Two-mode Dicke model of 5 + 50 qubits

Qubits with Pauli matrices X, Y, Z form groups of N = 5 and 50, and Σₛ sums over group s. They couple to two untruncated modes through q = a + a†, q′ = b + b† and yₛ = ΣₛXᵢ/√Nₛ. In units of a's quantum,
H = a†a + 4b†b + 0.125Σ₁Zᵢ + 0.5Σ₂Zᵢ + 0.25qy₁ + 0.4qy₂ − 0.6q′y₁ + 0.2q′y₂.
Enclose the ground energy E over all spin sectors, and ⟨q²⟩.

Bounds are rounded outwards (lower ones down, upper ones up), and product states' energies are rounded up. Gaps come from the printed numbers.

With |A|² = A†A, a†a = |a − a†|²/4 + q²/4 − 1/2, so the commuting coordinates x = (q, q′, y₁, y₂) have the potential xᵀKx/4, with K = [1, 0, 0.5, 0.8; 0, 4, −1.2, 0.4; 0.5, −1.2, 0, 0; 0.8, 0.4, 0, 0]. The qubits' splittings are Δ = 0.25, 1. If each group were an oscillator (Holstein–Primakoff), the squared frequencies would be the eigenvalues of diag(1, 4, 0.25, 1)(K + diag(0, 0, 0.25, 1)), so z⁴ − 18.0625z³ + 31.3425z² − 3.16z − 0.7744 = 0 and z ≈ −0.112, 0.237, 1.81, 16.1. A negative root means that ⟨X⟩ = 0 is unstable at large N, so there is no estimate. A product state with ⟨X⟩ = 0.954, 0.241, and each mode in its best Gaussian state, gives E ≤ −26.147. Ritz's method on 18240 permutation-symmetric states about ⟨X⟩ = 0 gives E ≤ −26.269, a gain of C ≈ 0.122.

From below, subtract |A|²/4 for one operator A on each mode and each qubit, as if the ground state were a Gaussian in x.
For a: A = (a − a†) + 0.892q − 0.006q′ + 0.642y₁ + 0.461y₂. Its commutator leaves (0.892 − 1)/2 = −0.054.
For b: A = 2(b − b†) − 0.012q + 1.997q′ − 0.586y₁ + 0.165y₂. Its commutator leaves (3.994 − 4)/2 = −0.003.
For a qubit of group 1: A = −icY + 0.913(X − y₁/√5) + (0.09q − 0.041q′ + 0.167y₁ − 0.032y₂)/√5. Its own X has the weight 0.913 + (0.167 − 0.913)/5 = 0.7638, so c = 0.25/0.7638 ≈ 0.32731 makes the commutator supply 0.125Z. In the sum over the group, Σ(X − y/√N)² = N − y² and its cross terms cancel, so the group costs 5(c² + 0.913²)/4 ≤ 1.176.
For a qubit of group 2: A = −icY + 1.019(X − y₂/√50) + (0.44q + 0.079q′ − 0.217y₁ + 0.891y₂)/√50. Its own X has the weight 1.019 + (0.891 − 1.019)/50 = 1.01644, so c = 1/1.01644 ≈ 0.98383, and the cost is 50(c² + 1.019²)/4 ≤ 25.079.
Let W's rows be the linear forms in x that end each A. What is left of K is
K + diag(0, 0, 0.913², 1.019²) − WᵀW = [0.002492, −0.001754, 0.000754, 0.001608; −0.001754, 0.004033, −0.001916, 0.00156; 0.000754, −0.001916, 0.003031, −0.000581; 0.001608, 0.00156, −0.000581, 0.00371].
That is positive semidefinite, with the nonzero pivots 0.0025, 0.0028, 0.0021, 5.0e-5, so E ≥ −0.054 − 0.003 − 1.176 − 25.079 = −26.312.

With more digits, and with parts of W left out:
restriction | lower bound | gap/C | time
no x in the modes' A (adiabatic) | −28.648 | 20 | 20 ms
W diagonal | −27.849 | 13 | 20 ms
no q or q′ in the qubits' A | −26.398 | 1.1 | 20 ms
no y in the modes' A | −27.114 | 6.9 | 20 ms
no restriction | −26.305 | 0.30 | 20 ms

Re-optimized squares give H + 0.05q² ≥ −26.064 and H − 0.01q² ≥ −26.382. Subtracting E ≤ −26.269 and dividing shows 4.1 ≤ ⟨q²⟩ ≤ 11.3 in the ground state, where a's vacuum has 1.

With one thing changed, and C taken afresh in each row:
change | product state's ⟨X⟩ | its energy | oscillator estimate | E | gap/C
mode–qubit couplings × 0.25 | 0, 0 | −25.6250000 | −25.6394298 | [−25.6393460, −25.6393420] | 2.8e-4
× 0.5 | 0, 0 | −25.62500 | −25.69223 | [−25.68906, −25.68885] | 0.0033
× 0.75 | 0.758, 0.061 | −25.6829 | unstable | [−25.8224, −25.8140] | 0.064
× 1.5 | 0.997, 0.825 | −32.995 | unstable | [−33.136, −33.048] | 1.7
× 2 | 0.999, 0.946 | −49.971 | unstable | [−50.065, −49.990] | 3.9
each N × 4 | 0.954, 0.241 | −104.588 | unstable | [−104.739, −104.706] | 0.28
each N × 20 | 0.954, 0.241 | −522.941 | unstable | [−523.091, −523.059] | 0.27